Lower bounds from smaller clusters, for charges (−2, −2, −1, +5) of masses (2, 2, 1.5, 1)

Four point charges move in continuous three-dimensional space, with H = Σ pᵢ²/2mᵢ + Σᵢ<ⱼ qᵢqⱼ/rᵢⱼ and ħ = 1. Particles 1 to 4 have charges −2, −2, −1, +5 and masses 2, 2, 1.5, 1. E is the bottom of the spectrum, at zero total momentum, with identical particles symmetric in space. Labels such as 14 name groups of particles. Bound E by splitting H.

Bounds are rounded outwards (lower ones down, upper ones up). Gaps, and percentages of them, come from the printed numbers.

If H is split into pieces, E is at least the sum of their ground energies. An attraction −g/r with kinetic energy νk²/2, where the momentum k is conjugate to the separation, has the ground energy −g²/(2ν). An isolated pair has ν = 1/mᵢ + 1/mⱼ:
attracting pairs | g | ν | energy alone
14, 24 | 10 | 1.5 | −100/3
34 | 5 | 5/3 | −7.5

Drop the repulsions (12, 13, 23) and divide each particle's kinetic energy equally among its attractions. Rounded down, the pairs get ν₁₄ = ν₂₄ = 5/6; ν₃₄ = 1, so E ≥ −½[2 × 100/(5/6) + 25/1] = −132.50. Better, particle 4 gives 0.5 to 14 and 0.5 to 24. Then ν₁₄ = ν₂₄ = 1; ν₃₄ = 2/3, and E ≥ −½[2 × 100/1 + 25/(2/3)] = −118.75.

At zero total momentum p₁ can be eliminated, and any combination Σcₙpₙ with cⱼ − cᵢ = 1 (and c₁ = 0) is conjugate to the separation of i and j. A semidefinite program picks
k₁₄ = 0.623p₂ + 0.535p₃ + p₄, ν₁₄ = 1.288
k₂₄ = −0.623p₂ − 0.088p₃ + 0.377p₄, ν₂₄ = 1.288
k₃₄ = −0.843p₃ + 0.157p₄, ν₃₄ = 1.108
To three decimals, Σνk² is p₂² + 1.166p₃² + 1.498p₄² + p₂·p₃ + p₂·p₄ + 0.999p₃·p₄, and twice the kinetic energy is p₂² + 1.167p₃² + 1.5p₄² + p₂·p₃ + p₂·p₄ + p₃·p₄. Unrounded, the latter minus the former is positive semidefinite. So E ≥ −½[2 × 100/1.288 + 25/1.108] ≥ −88.93.

A triple can also keep part of a repulsion. Each takes a positive part of the kinetic form, which fixes its three ν (rounded here, with their shares of the isolated values; the rest of each is spent in triples that lack that pair). Its energy is at least inf (hφ)/φ for its Hamiltonian h and any φ > 0 (Barta). Here log φ is a polynomial of 255 terms in compactified distances, and Bernstein expansions verify the infimum. With optimized shares:
124: potential −8.3/r₁₄ − 8.3/r₂₄ + 4/r₁₂, with ν₁₄ = 1.227 (82%), ν₂₄ = 1.227 (82%), ν₁₂ = 0.704 (70%). Its pair 14 alone would have −28.07, and the triple is above −43.614.
134 (and likewise 234): potential −1.7/r₁₄ − 2.5/r₃₄ + 2/r₁₃, with ν₁₄ = 0.2571 (17%), ν₃₄ = 0.6345 (38%), ν₁₃ = 0.3391 (29%). Its pair 14 alone would have −5.620, and the triple is above −6.117.
So E ≥ −43.614 − 2 × 6.117 ≥ −55.85.

From above, 200 correlated Gaussians give E ≤ −55.10, in ball arithmetic. Relative to that energy:
pieces | E ≥ | gap | seconds
pairs, equal shares | −132.50 | 140% | –
pairs, tuned shares | −118.75 | 116% | –
pairs, mixed momenta | −88.93 | 61% | 0.03
triples | −55.85 | 1.4% | 58
Thus −55.85 ≤ E ≤ −55.10, from the row for triples. Triples close 98% of the gap that pairs leave.

The rest is uncertified. The triples' own trial energies add up to −55.63, so up to about 29% of their gap comes from bounding them, and the rest from the splitting. With the repulsions dropped, the best triples would give about −87.1. In the Gaussian state the repulsion is 16.8 (12) and 5.28 (13, 23), or 65% of the pairs' gap of 33.83. Each triple's mean in that state exceeds its bound. The last column is the loss, relative to |E|, of the best splitting without that triple and its copies.
triple | mean | excess, over all copies | loss without it
124 | −43.385 | 0.229 | 39%
134 (×2) | −5.861 | 0.512 | 20%

The relaxations' optimal ⟨1/r⟩, beside the Gaussian state's:
pairs | coupling | pairs' optimum | triples' optimum | Gaussians
12 | +4 | dropped | 4.1 | 4.21
13, 23 | +2 | dropped | 1.5 | 1.32
14, 24 | −10 | 7.76 | 6.2 | 6.27
34 | −5 | 4.51 | 1.9 | 1.39